15 pairs in 30 random-matrix levels, with a repulsion that is offset near the Fermi level

A grain has 30 twofold levels at ε₁, …, ε₃₀ = 0, 0.4, 1.8, 3.5, 3.6, 4.7, 5.5, 5.9, 7.9, 8.8, 9.2, 10.1, 11.3, 13.1, 13.9, 14.6, 16.3, 18, 18.2, 19.6, 20.1, 20.9, 21.6, 22.7, 23, 25.7, 26.1, 26.5, 28.2, 29. With b_i† creating a pair in level i and n_i = b_i†b_i = 0 or 1, H = Σ 2ε_i n_i − Σ G_ij b_i†b_j, where G_ij = 0.2 if both i and j lie in 14…17, and −0.2 otherwise. Bound the lowest energy E of 30 electrons that are all paired (1.6×10⁸ states).

Bounds are rounded outwards (lower ones down, upper ones up). Gaps come from the printed numbers.

The best single filling of 15 levels gives E ≤ 199.4 + 2.2 = 201.6. Second-order perturbation theory lowers that by 0.2²/1.4 + 0.2²/3 + 0.2²/4.8 + 0.2²/6.2 + … (225 terms) ≈ 0.397, to 201.203, which the bounds below show to be under E. ⟨H⟩ is linear in the positive matrix P_ij = ⟨b_i†b_j⟩ of trace 15, and a single pair's energies are ≥ 0.12, 0.97, 3.75, 7.07, …, so E ≥ 15·0.12 = 1.80. Yang's cap of 15·16/30 = 8 on P's eigenvalues gives E ≥ 8·0.12 + 7·0.97 ≥ 7.75.

Projected BCS gives E ≤ 201.348, a gain of 0.252 on the single filling, and gaps are shares of that. Minimizing ⟨H⟩ under more and more conditions that every state obeys (⪰ 0 marks a Gram matrix) gives lower bounds:
(1) P ⪰ 0, ⟨n_i⟩ ≤ 1 and Σ⟨n_i⟩ = 15 (465 moments, 0.3 s): E ≥ 197.321, gap 1598%. This optimum has |P(14,15)| = 0.90, above √((1 − ⟨n₁₄⟩)(1 − ⟨n₁₅⟩)) = √((1 − 1.00)(1 − 0.82)), which (2) forbids.
(2) Holes, ⟨b_i b_j†⟩ ⪰ 0 (465 moments, 0.3 s): E ≥ 201.213, gap 54%.
(3) Positive density matrices for all 435 sets of two levels (900 moments, 2 s): E ≥ 201.213, no gain to these digits.
(4) ⟨n_i n_j⟩ ⪰ 0 and Σ_j ⟨n_i n_j⟩ = 15⟨n_i⟩ (900 moments, 2 s): E ≥ 201.213, no gain to these digits. This optimum violates (5), with the eigenvalue −0.0021 at k = 15.
(5) The 60 matrices ⟨m b_i†b_j + (1 − m) b_j b_i†⟩ ⪰ 0, with m = n_k or 1 − n_k and i, j ≠ k (900 moments, 5 s): E ≥ 201.214, gap 53%.
At (5), dropping (2) gives 201.204, (3) gives 201.213 and (4) gives 201.214.

Some of the moments at some of these optima (uncertified), beside the trial states':
optimum | (1) | (2) | (4) | projected BCS
⟨n₁⟩ | 1.00 | 1.00 | 1.00 | 1.00
⟨n₁₂⟩ | 1.00 | 1.00 | 1.00 | 1.00
⟨n₁₃⟩ | 1.00 | 1.00 | 1.00 | 1.00
⟨n₁₄⟩ | 1.00 | 0.99 | 0.99 | 1.00
⟨n₁₅⟩ | 0.82 | 0.95 | 0.95 | 1.00
⟨n₁₆⟩ | 0.16 | 0.05 | 0.05 | 0.001
⟨n₁₇⟩ | 0.03 | 0.01 | 0.01 | 0.0007
⟨n₁₈⟩ | 0.00 | 0.002 | 0.002 | 0.001
⟨n₁₉⟩ | 0.00 | 0.002 | 0.002 | 0.001
⟨n₃₀⟩ | 0.00 | 0.0003 | 0.0003 | 0.0002
P(15,1) | −0.17 | −0.001 | −0.001 | 0.0005
P(15,14) | 0.90 | 0.02 | 0.02 | 0.0008
P(15,16) | 0.36 | 0.19 | 0.19 | −0.01
P(15,17) | 0.15 | 0.07 | 0.07 | −0.01
P(15,30) | 0.00 | −0.01 | −0.01 | −0.005
P's top eigenvalue | 2.47 | 1.06 | 1.06 | 1.02

In all, E is 201.214 to 201.348, with the lower bound from step (5), whose own certificate isn't printed. Other sectors are bounded by separate runs of step (5) and of the trial states. A single electron added to level 16 blocks it and brings ε = 14.6, for an energy of 215.922 to 215.962, while 15 pairs have 201.214 to 201.348 and 16 have 230.271 to 230.339. The first minus the mean of the other two, an odd–even difference, is 0.078 to 0.220, so an unpaired electron in this level costs energy.